Two strictly correlated dipoles in a dome-shaped dot

In the continuous plane, two dipoles have a density ρ ∝ (1 − r²/4)² for r < 2. Pairs at distance d repel with w = 1/d³. V is the least mean repulsion of any plan, a joint distribution of the two positions with density ρ.

Bounds on the repulsion are rounded outwards (lower ones down, upper ones up). Gaps come from the printed numbers.

The distance is at most r₁ + r₂, with equality on opposite sides of the centre. Its mean is therefore at most ∫rρ = 64/35, and as w is falling and convex, V ≥ w(∫rρ) ≥ 0.163. Convexity also makes it best to match small radii with large ones, since swapping partners brings two distances closer together whenever one pair has both larger radii. With N(r) the mean number within r, the optimal plan has N(r₁) = t and N(r₂) = 2 − t, for t uniform in (0, 1). The two radii meet at r = 0.908.

To bound its energy, cut t into K equal slices. Since w is convex, a pair's mean repulsion in a slice is at least w at its mean distance (Jensen), and at most the chord of w there, drawn across all distances that the positions' ranges allow (w at the least, if they are unbounded). For K = 5, with the chords from unrounded radii:
t | inner radius | outer radius | mean distance | repulsion ≥ | ≤
0 to 0.2 | 0 to 0.372 | 1.46 to 2.00 | 0.2460 + 1.611 | 0.1561 | 0.2132
0.2 to 0.4 | 0.372 to 0.535 | 1.29 to 1.46 | 0.45738 + 1.3715 | 0.1634 | 0.1721
0.4 to 0.6 | 0.535 to 0.670 | 1.15 to 1.29 | 0.60404 + 1.2175 | 0.1654 | 0.1712
0.6 to 0.8 | 0.670 to 0.791 | 1.03 to 1.15 | 0.7311 + 1.087 | 0.1663 | 0.1710
0.8 to 1 | 0.791 to 0.908 | 0.908 to 1.03 | 0.850 + 0.967 | 0.1666 | 0.1710

Averaging over the slices, with the last upper bound standing for V in gap/V:
K | V ≥ | V ≤ | gap/V | time
1 | 0.163 | 0.739 | 352% | <0.01 s
2 | 0.163 | 0.265 | 62% | <0.01 s
5 | 0.16356 | 0.17970 | 9.9% | <0.01 s
20 | 0.16363 | 0.16486 | 0.75% | 0.01 s
100 | 0.163643 | 0.163709 | 0.040% | 0.05 s
500 | 0.1636442 | 0.1636479 | 0.0023% | 0.2 s

The dual certificate is the Kantorovich potential u, with u′(r) = w′(r + f), where f is the partner's radius, and u(∞) = 0. Then u(r₁) + u(r₂) − w(d) is greatest on the plan, where it equals 0.639, so V = ∫ρu − 0.639. Uncertified values:
r | N(r) | f | w(r + f) | u(r) | u(f)
0.082 | 0.010 | 1.82 | 0.145 | 0.622 | 0.163
0.18 | 0.048 | 1.687 | 0.154 | 0.598 | 0.195
0.32 | 0.150 | 1.521 | 0.160 | 0.563 | 0.237
0.46 | 0.301 | 1.368 | 0.164 | 0.526 | 0.277
0.57 | 0.449 | 1.253 | 0.165 | 0.496 | 0.309
0.67 | 0.601 | 1.15 | 0.166 | 0.469 | 0.337
0.76 | 0.747 | 1.06 | 0.166 | 0.444 | 0.362
0.85 | 0.900 | 0.967 | 0.167 | 0.419 | 0.387
0.94 | 1.054 | 0.877 | 0.167 | 0.394 | 0.412
1.1 | 1.321 | 0.718 | 0.166 | 0.350 | 0.455
1.3 | 1.615 | 0.525 | 0.165 | 0.296 | 0.508
1.5 | 1.833 | 0.339 | 0.161 | 0.242 | 0.558